Replacing an exponential by a rational function for an exponential well in three dimensions

(a) A particle in three dimensions has H = −∇² + V with V = −150e^(−r) (ħ²/2m = 1). E₀ is its lowest energy with angular momentum ℓ = 2. Enclose E₀ using only rational arithmetic for the lower bound.
(b) As in (a), with ℓ = 3.

Bounds are rounded outwards (lower ones down, upper ones up). Gaps and percentages come from the rounded numbers as printed.

(a) Writing ψ = r²Yf(r), with Y a spherical harmonic, makes f a radial function in 7 dimensions, with ∇²f = f″ + 6f′/r and weight r⁶.

For real W(r), integrating ‖f′ + Wf‖² by parts gives H = A†A + U, with A = d/dr + W and U = V + div W − W², where div W = W′ + 6W/r (it is enough to treat f that vanish near r = 0). As A†A ≥ 0, E₀ ≥ inf U, and a number lies under U if the difference can be written with no negative term. Cutting the series of e^r makes the well deeper, so V may be replaced by a rational function under it.

With V ≥ −150/(1 + r) and W = (8r + 1)/(r + 1),
  div W − W² = −2(32r³ − 16r² − 30r − 3)/(r(r + 1)²)
  r(r + 1)²(U + 206/3) = 14r³/3 + 58r²/3 − 64r/3 + 6 = (r − 1/2)²(14r/3 + 24) + 3r/2 ≥ 0
so E₀ ≥ −206/3 > −68.7.

With V ≥ −150/(1 + r + r²/2) and W = (25r + 1)/(r² + 2r + 2),
  div W − W² = −(500r³ − 254r² − 359r − 12)/(r(r² + 2r + 2)²)
  r(r² + 2r + 2)²(U + 57) = 57r⁵ + 228r⁴ − 344r³ + 110r² − 13r + 12 = (r − 2/3)²(57r³ + 304r² + 36r + 206/9) + 41r/27 + 148/81 ≥ 0
so E₀ ≥ −57.

Upper bound. With the true V, f = e^(−ar) has ⟨H⟩ = a² − 150(2a/(2a + 1))⁷, least near a = 4.95. For a = 5, E₀ ≤ 25 − 150(10/11)⁷ < −51.9.

So −57.0 ≤ E₀ ≤ −51.9, a gap of 21% of the kinetic energy (24.8). Numerically (uncertified) E₀ ≈ −52.97. On the same scale the lower bounds −68.7 and −57.0 miss it by 63% and 16%, and the upper by 4.3%.

(b) Writing ψ = r³Yf(r), with Y a spherical harmonic, makes f a radial function in 9 dimensions, with ∇²f = f″ + 8f′/r and weight r⁸.

For real W(r), integrating ‖f′ + Wf‖² by parts gives H = A†A + U, with A = d/dr + W and U = V + div W − W², where div W = W′ + 8W/r (it is enough to treat f that vanish near r = 0).

With V ≥ −150/(1 + r) and W = 4,
  div W − W² = −16(r − 2)/r
  r(r + 1)(U + 60) = 44r² − 74r + 32 = 44(r − 37/44)² + 39/44 ≥ 0
so E₀ ≥ −60.

With V ≥ −150/(1 + r + r²/2) and W = 24r/(r² + 2r + 2),
  div W − W² = −24(17r² − 16r − 18)/(r² + 2r + 2)²
  (r² + 2r + 2)²(U + 265/6) = 265r⁴/6 + 530r³/3 − 1064r²/3 + 412r/3 + 26/3 = (r − 4/5)²(265r²/6 + 742r/3 + 59/5) + (r − 26/25)² + 62/1875 ≥ 0
so E₀ ≥ −265/6 > −44.2.

With V ≥ −150/(1 + r + r²/2 + r³/6) and W = 5,
  div W − W² = −5(5r − 8)/r
  r(r³ + 3r² + 6r + 6)(U + 130/3) = 55r⁴/3 + 95r³ + 230r² − 550r + 240 = (r − 3/4)²(55r²/3 + 245r/2 + 5943/16) + 32(r − 247/256)² + 2615/2048 ≥ 0
so E₀ ≥ −130/3 > −43.4.

Upper bound. With the true V, f = e^(−ar) has ⟨H⟩ = a² − 150(2a/(2a + 1))⁹, least near a = 5.10. For a = 5, E₀ ≤ 25 − 150(10/11)⁹ < −38.6.

So −43.4 ≤ E₀ ≤ −38.6, a gap of 18% of the kinetic energy (26.3). Numerically (uncertified) E₀ ≈ −39.29. On the same scale the lower bounds −60.0, −44.2 and −43.4 miss it by 79%, 19% and 16%, and the upper by 2.6%.